Weighted cluster bounds for the ionic Hubbard model on the three-leg ladder at n = 1

Spin-½ electrons move on an infinite one-dimensional lattice with sites A, B, C, D, E and F in each cell. Each cell's bonds, with the far end's cell offset in brackets, are of four types:
  α (legs): A–D, C–F, D–A(1), F–C(1), with t = 1
  β (legs): B–E, E–B(1), with t = 1
  γ (rungs): A–B, B–C, with t = 0.5
  δ (rungs): D–E, E–F, with t = 0.5
Coordination numbers are 3 for A, C, D and F, and 4 for B and E.

  H = −Σ_bonds t T_ij + Σ_sites [(U/2) q_i² + ε q_i],

with T_ij = Σ_σ (c†_iσ c_jσ + h.c.) and q_i = n_i − 1. Here U = 4; ε = −1 on A, C and E; ε = 1 on B, D and F. There is n = 1 electron per site, and e is the ground-state energy per site. How well do clusters of 2 to 7 sites, and stars, bound e from below?

Bounds are rounded outwards (lower ones down, upper ones up), and levels are rounded down unless marked “about”. Unless stated otherwise, gaps and percentages come from the printed numbers.

Single bonds. Sharing each site's terms equally among its bonds writes H as a sum of two-site operators h.
  α, 4 per cell (1 = A, 2 = D): h = −T_12 + (2/3)(q_1² + q_2²) − (1/3) q_1 + (1/3) q_2. With N = 0 to 4 electrons the lowest levels are 4/3, 2/3 − (1/3)√10 ≥ −0.3875, −1.4966, 2/3 − (1/3)√10 ≥ −0.3875 and 4/3.
  β, 2 per cell (1 = B, 2 = E): h = −T_12 + 0.5(q_1² + q_2²) + 0.25 q_1 − 0.25 q_2. The levels are 1, 0.5 − 0.25√17 ≥ −0.5308, −1.5986, 0.5 − 0.25√17 ≥ −0.5308 and 1.
  γ, 2 per cell (1 = A, 2 = B): h = −0.5 T_12 + (2/3) q_1² + 0.5 q_2² − (1/3) q_1 + 0.25 q_2. The levels are 1.25, 0, −0.6246, 0 and 13/12.
  δ, 2 per cell (1 = D, 2 = E): h = −0.5 T_12 + (2/3) q_1² + 0.5 q_2² + (1/3) q_1 − 0.25 q_2. The levels are 13/12, 0, −0.6246, 0 and 1.25.
The minima add, so e ≥ [4 × (−1.4966) + 2 × (−1.5986) + 2 × (−0.6246) + 2 × (−0.6246)]/6 = −1.9470.

Stars. Give each site its own terms and half of each of its bonds. Its neighbours then enter through a single orbital 2, with hopping ½√(Σt²).
  A and C: Σt² = 2 × 1² + 0.5², so h = −0.75 T_12 + 2 q_1² − q_1, with lowest level 1.25 − 0.25√73 ≥ −0.8861 at N = 2.
  B: Σt² = 2 × 1² + 2 × 0.5², so h = −√0.625 T_12 + 2 q_1² + q_1, with lowest level −0.9554 at N = 2.
  D and F: Σt² = 2 × 1² + 0.5², so h = −0.75 T_12 + 2 q_1² + q_1, with lowest level 1.25 − 0.25√73 ≥ −0.8861 at N = 2.
  E: Σt² = 2 × 1² + 2 × 0.5², so h = −√0.625 T_12 + 2 q_1² − q_1, with lowest level −0.9554 at N = 2.
So e ≥ [2 × (−0.8861) − 0.9554 + 2 × (−0.8861) − 0.9554]/6 = −0.9092.

Upper bounds come from trial states. Uncorrelated sites, filled at random so as to minimize just the on-site terms, have energy 0. A Hartree–Fock state (local spins up to 0.34, hardly any net spin) gives e ≤ −0.5940. Matrix-product states of bond dimension 16, 40 and 100 give e ≤ −0.5292, −0.6347 and −0.6711. A gap is the distance from a lower bound to −0.6711, relative to the energy 0.6711 gained over the uncorrelated sites.

Anderson's clusters. Averaging a ground state over the lattice's symmetries keeps its energy and gives equivalent terms equal means. The equivalent sites are A ~ C and D ~ F. So if a cluster operator h has the same total coefficient, for each type of term, as one cell of H − μ Σ q_i, then 6e = ⟨h⟩, which is at least the lowest level λ of h over all sectors of particle number and Sᶻ. Each bound has its own best μ, and a cluster's means refer to a mixture of the lowest states of h with the right density. Several clusters (I, II, …) may share h, and then their λ add. In equal sharing, each of them counts once for every symmetric copy that it has per cell. The table gives the lower bound on e when each total is shared equally, and when the shares are optimized. Sites are named by position, so B1 is site B of cell 1.
row | sites | shape | bonds | largest sector | equal weights | optimized | gap | seconds
(a) | A0 B0 D0; B0 D0 E0 | path; path | 1α 1γ; 1β 1δ | 9 | −1.4968 | −1.4265 | 113% | 0.2
(b) | A0 B0 D0 E0 | 4-ring | 1α 1β 1γ 1δ | 36 | −1.3301 | −1.3301 | 98% | <0.1
(c) | A0 B0 D0 E0 A1 | 4-ring, one dangling site | 2α 1β 1γ 1δ | 100 | −1.0206 | −1.0163 | 51% | 0.2
(d) | A0 B0 D0 E0 A1 B1 | two 4-rings | 2α 2β 2γ 1δ | 400 | −0.9285 | −0.9285 | 38% | 0.1
(e) | A0 D0 E0 A1 B1 D1 | 4-ring, two dangling sites | 3α 1β 1γ 1δ | 400 | −1.0767 | −0.9893 | 47% | 0.4
(f) | A0 B0 D0 E0 A1 B1 D1 | two 4-rings, one dangling site | 3α 2β 2γ 1δ | 1225 | −0.8985 | −0.8424 | 26% | 2
(g) | A0 B0 D0 E0 F0 A1 B1 | two 4-rings, one dangling site | 2α 2β 2γ 2δ | 1225 | −0.9970 | −0.9256 | 38% | 1
With equal weights (e) and (g) each lose to some smaller cluster.

Number the sites as listed, from 1. Row (a) has bonds α 13, γ 12 in I and β 13, δ 23 in II. Its optimized weights, at μ = 0.32, round to
  h on I = −4 T_13 − T_12 + 4 q_1² − 0.01 q_2² + 4.08 q_3² − 2.64 q_1 + 1.38 q_3.
  h on II = −2 T_13 − T_23 + 2.01 q_1² − 0.08 q_2² + 2 q_3² + 0.68 q_1 − 0.02 q_2 − 1.32 q_3.
With 0, 1, 2, … electrons the lowest levels are about 9.33, 0.12, −5.481, −5.475, −5.470, −1.13, 6.81 on I; 4.59, −0.12, −3.083, −3.082, −3.085, −0.72, 3.27 on II. The proved minima give e ≥ [−5.4811 − 3.0848]/6 ≥ −1.4277. A separate certificate, not shown, has less rounded coefficients, and its own minima over all particle numbers give −1.4265.

Row (c) has bonds α 13 35, β 24, γ 12, δ 34. Its optimized weights, at μ = 0.34, round to
  h = −2.19 T_13 − 1.81 T_35 − 2 T_24 − T_12 − T_34 + 2.43 q_1² + 1.57 q_5² + 2 q_2² + 4 q_3² + 2 q_4² − 1.57 q_1 − 1.11 q_5 + 0.66 q_2 + 1.32 q_3 − 1.34 q_4.
The levels are about 14.04, 7.57, 2.08, −1.53, −4.22, −6.097, −6.100, −4.37, −1.66, 3.05, 9.96. The proved minimum gives e ≥ −6.0996/6 = −1.0166. A separate certificate with less rounded coefficients gives −1.0163.

Row (e) has bonds α 12 24 46, β 35, γ 45, δ 23. Its optimized weights, at μ = 0, round to
  h = −0.93 T_12 − 2.14 T_24 − 0.93 T_46 − 2 T_35 − T_45 − T_23 + 0.35 q_1² + 3.65 q_4² + 2 q_5² + 3.65 q_2² + 0.35 q_6² + 2 q_3² − 0.11 q_1 − 1.89 q_4 + q_5 + 1.89 q_2 + 0.11 q_6 − q_3.
The levels are about 12.00, 5.06, 0.004, −2.92, −4.85, −5.51, −5.935, −5.51, −4.85, −2.92, 0.004, 5.06, 12.00. The proved minimum gives e ≥ −5.9355/6 ≥ −0.9893.

Row (f) has bonds α 13 35 57, β 24 46, γ 12 56, δ 34. In its certificate, at μ = −0.15, h is the sum over rows of the coefficient times the average of the operators.
operators | equal share | mean at equal shares (uncertified) | optimized coefficient, rounded
T_ij on α bonds, total −4:
  T_13 | 1/3 | 1.44 | −0.86
  T_35 | 1/3 | 0.75 | −2.01
  T_57 | 1/3 | 1.49 | −1.13
T_ij on β bonds, total −2:
  T_24 | 1/2 | 1.06 | −0.96
  T_46 | 1/2 | 1.30 | −1.04
T_ij on γ bonds, total −1:
  T_12 | 1/2 | 0.28 | −0.24
  T_56 | 1/2 | 0.33 | −0.76
q_i² on A and C, total 4:
  q_1² | 1/2 | 0.28 | 0.35
  q_5² | 1/2 | 0.32 | 3.65
q_i² on B, total 2:
  q_2² | 1/2 | 0.25 | 0.82
  q_6² | 1/2 | 0.28 | 1.18
q_i² on D and F, total 4:
  q_3² | 1/2 | 0.33 | 3.47
  q_7² | 1/2 | 0.28 | 0.53
q_i on A and C, total −1.7:
  q_1 | 1/2 | 0.18 | 0
  q_5 | 1/2 | 0.17 | −1.7
q_i on B, total 1.15:
  q_2 | 1/2 | −0.14 | 0.49
  q_6 | 1/2 | −0.16 | 0.66
q_i on D and F, total 2.3:
  q_3 | 1/2 | −0.18 | 1.94
  q_7 | 1/2 | −0.19 | 0.36
The terms that leave no choice add −T_34 + 2 q_4² − 0.85 q_4.
The levels are about 11.10, 4.54, 0.19, −2.46, −3.93, −4.62, −5.053, −5.054, −4.49, −3.57, −2.36, −0.37, 1.98, 6.22, 12.90. The proved minimum gives e ≥ −5.0541/6 ≥ −0.8424. Equal weights let ⟨T_57⟩ exceed ⟨T_35⟩ by 0.74, and the optimum brings both to about 1.14.

Reweighting (f) gains 0.0561, or 25% of its gap at equal weights. By the unrounded bounds of separate runs, reweighting only T_ij gives 45% of that gain, only q_i² gives 7% and only q_i gives under 1%. Reweighting all but T_ij gives 17%, all but q_i² gives 45% and all but q_i gives 71%.

The gap 0.1713 of (f) splits among the terms of H by the difference of their uncertified means:
term | coefficient per site | mean in the bound | in the best trial state | part of the gap
T_ij on α bonds | −2/3 | 1.1422 | 0.9565 | 0.1238
T_ij on β bonds | −1/3 | 1.1860 | 0.9325 | 0.0845
T_ij on γ bonds | −1/6 | 0.4071 | 0.2716 | 0.0226
T_ij on δ bonds | −1/6 | 0.3466 | 0.2705 | 0.0127
q_i² on A and C | 2/3 | 0.3162 | 0.2577 | −0.0390
q_i² on B | 1/3 | 0.2813 | 0.2642 | −0.0057
q_i² on D and F | 2/3 | 0.3117 | 0.2576 | −0.0361
q_i² on E | 1/3 | 0.3304 | 0.2641 | −0.0221
q_i on A and C | −1/3 | 0.1864 | 0.1514 | 0.0117
q_i on B | 1/6 | −0.1619 | −0.1530 | 0.0015
q_i on D and F | 1/3 | −0.1926 | −0.1514 | 0.0137
q_i on E | −1/6 | 0.1743 | 0.1529 | 0.0036
These approximate parts add up to 0.1712.

Result: −0.8424 ≤ e ≤ −0.6711, a gap of 26%. The lower bound comes from row (f), as worked above. The best mean-field energy found, −0.5940, is too high by 0.0771 to 0.2484.